Consistent marginals for the XXZ chain with three-spin hopping

Each site n ∈ ℤ has a spin ½, with Pauli matrices Xₙ, Yₙ, Zₙ, and

H = Σₙ [XₙXₙ₊₁ + YₙYₙ₊₁ + 0.5 (XₙZₙ₊₁Xₙ₊₂ + YₙZₙ₊₁Yₙ₊₂ + ZₙZₙ₊₁)].

Bound the ground-state energy per site, e, by requiring a cluster's density matrix to look translation invariant.

Gaps and percentages come from the printed, rounded numbers, unless stated otherwise.

On sites 1…4, sharing each term equally among its copies gives

K = (1/3) (X₁X₂ + X₂X₃ + X₃X₄ + Y₁Y₂ + Y₂Y₃ + Y₃Y₄) + (1/4) (X₁Z₂X₃ + X₂Z₃X₄ + Y₁Z₂Y₃ + Y₂Z₃Y₄) + (1/6) (Z₁Z₂ + Z₂Z₃ + Z₃Z₄),

whose translates add up to H. The sectors of K begin at −1.860 for even parity of the number of steps down from all spins up and −1.603 for odd. The lowest is a root of 48λ⁴ + 32λ³ − 152λ² − 40λ + 83. So e ≥ −1.860 (bounds are verified and rounded outwards). Averaged over translations, the true state has the same reduced density matrix (marginal) on sites 1, 2, 3 and on 2, 3, 4, and minimizing ⟨K⟩ under that condition raises the bound to −1.746. To see what matters, each row below requires one more operator to have the same mean on all its copies in the cluster. Each was picked for its gain and simplicity, from up to 13 tried at that step.

operator | copies' means in the previous optimal density matrix | e ≥ | part of the full gain so far | lost if only this row is dropped (from unrounded values)
ZₙZₙ₊₁ | −0.77, −0.27, −0.77 | −1.789 | 62% | 2%
Zₙ | 0.20, −0.20, −0.20, 0.20 | −1.751 | 96% | 13%
XₙXₙ₊₁ | −0.662, −0.648, −0.662 | −1.749 | 97% | 3%
YₙYₙ₊₁ | −0.662, −0.641, −0.662 | −1.746 | 100% | 3%

The multipliers of these conditions add terms that cancel between translates. Rounded, they give the certificate

K′ = 0.18 X₁X₂ + 0.64 X₂X₃ + 0.18 X₃X₄ + 0.18 Y₁Y₂ + 0.64 Y₂Y₃ + 0.18 Y₃Y₄ + 0.25 X₁Z₂X₃ + 0.25 X₂Z₃X₄ + 0.25 Y₁Z₂Y₃ + 0.25 Y₂Z₃Y₄ + 0.34 Z₁Z₂ − 0.18 Z₂Z₃ + 0.34 Z₃Z₄ + 0.12 Z₁ − 0.12 Z₂ − 0.12 Z₃ + 0.12 Z₄.

The sectors of K′ begin at −1.7512 for even parity and −1.749 for odd. So e ≥ −1.752. The last row's −1.746 uses the multipliers before rounding, in a separate certificate.

Matrix-product states of bond dimension χ give e ≤ −1.539 (χ = 2), −1.574 (χ = 4), −1.580 (χ = 8) and −1.581 (χ = 32). The best product state found has −1.040, so the correlation energy is about 0.541. The table's three lower bounds impose no condition, equal means for the terms of H, and equal marginals. The gap from the third to −1.581 is given relative to the correlation energy.

cluster | states | no condition | terms of H | marginals | gap | time
1, 2, 3 | 8 | −2.187 | −2.187 | −2.167 | 108% | 0.4 s
1…4 | 16 | −1.860 | −1.761 | −1.746 | 30% | 0.03 s
1…5 | 32 | −1.850 | −1.743 | −1.743 | 30% | 0.04 s
1…6 | 64 | −1.707 | −1.663 | −1.657 | 14% | 0.08 s
1…7 | 128 | −1.751 | −1.659 | −1.655 | 14% | 0.4 s

Hence −1.655 ≤ e ≤ −1.581. The lower bound comes from the marginals on sites 1…7, by a separate certificate that is not printed. On sites 1…7, operators outside H close 5% of the gap left at −1.659.

uncertified mean | optimum on 4 spins | on 7 | trial state
XₙXₙ₊₁ | −0.657 | −0.636 | −0.610
YₙYₙ₊₁ | −0.657 | −0.636 | −0.609
XₙZₙ₊₁Xₙ₊₂ | −0.201 | −0.156 | −0.153
YₙZₙ₊₁Yₙ₊₂ | −0.201 | −0.156 | −0.152
ZₙZₙ₊₁ | −0.459 | −0.455 | −0.420
Zₙ | −0.162 | −0.143 | −0.162

The optimum has entropy 0.91 bits on sites 1…4 but 1.23 on 1, 2, 3, a drop that no translation-invariant state can have. On 1…7 the drop is 0.99 bits.

With coefficient g on O = ZₙZₙ₊₁, equal marginals within sites 1…6 and freshly optimized trial states with χ ≤ 16 give:

g | e ≥ | e ≤ | product state | gap | ⟨O⟩ at the optimum | in the trial state
0.25 | −1.563 | −1.483 | −1.047 | 18% | −0.335 | −0.359
0.5 | −1.657 | −1.580 | −1.040 | 14% | −0.422 | −0.419
0.75 | −1.772 | −1.692 | −1.034 | 12% | −0.482 | −0.476
1 | −1.897 | −1.818 | −1.036 | 10% | −0.524 | −0.532
1.5 | −2.201 | −2.112 | −1.500 | 15% | −0.704 | −0.645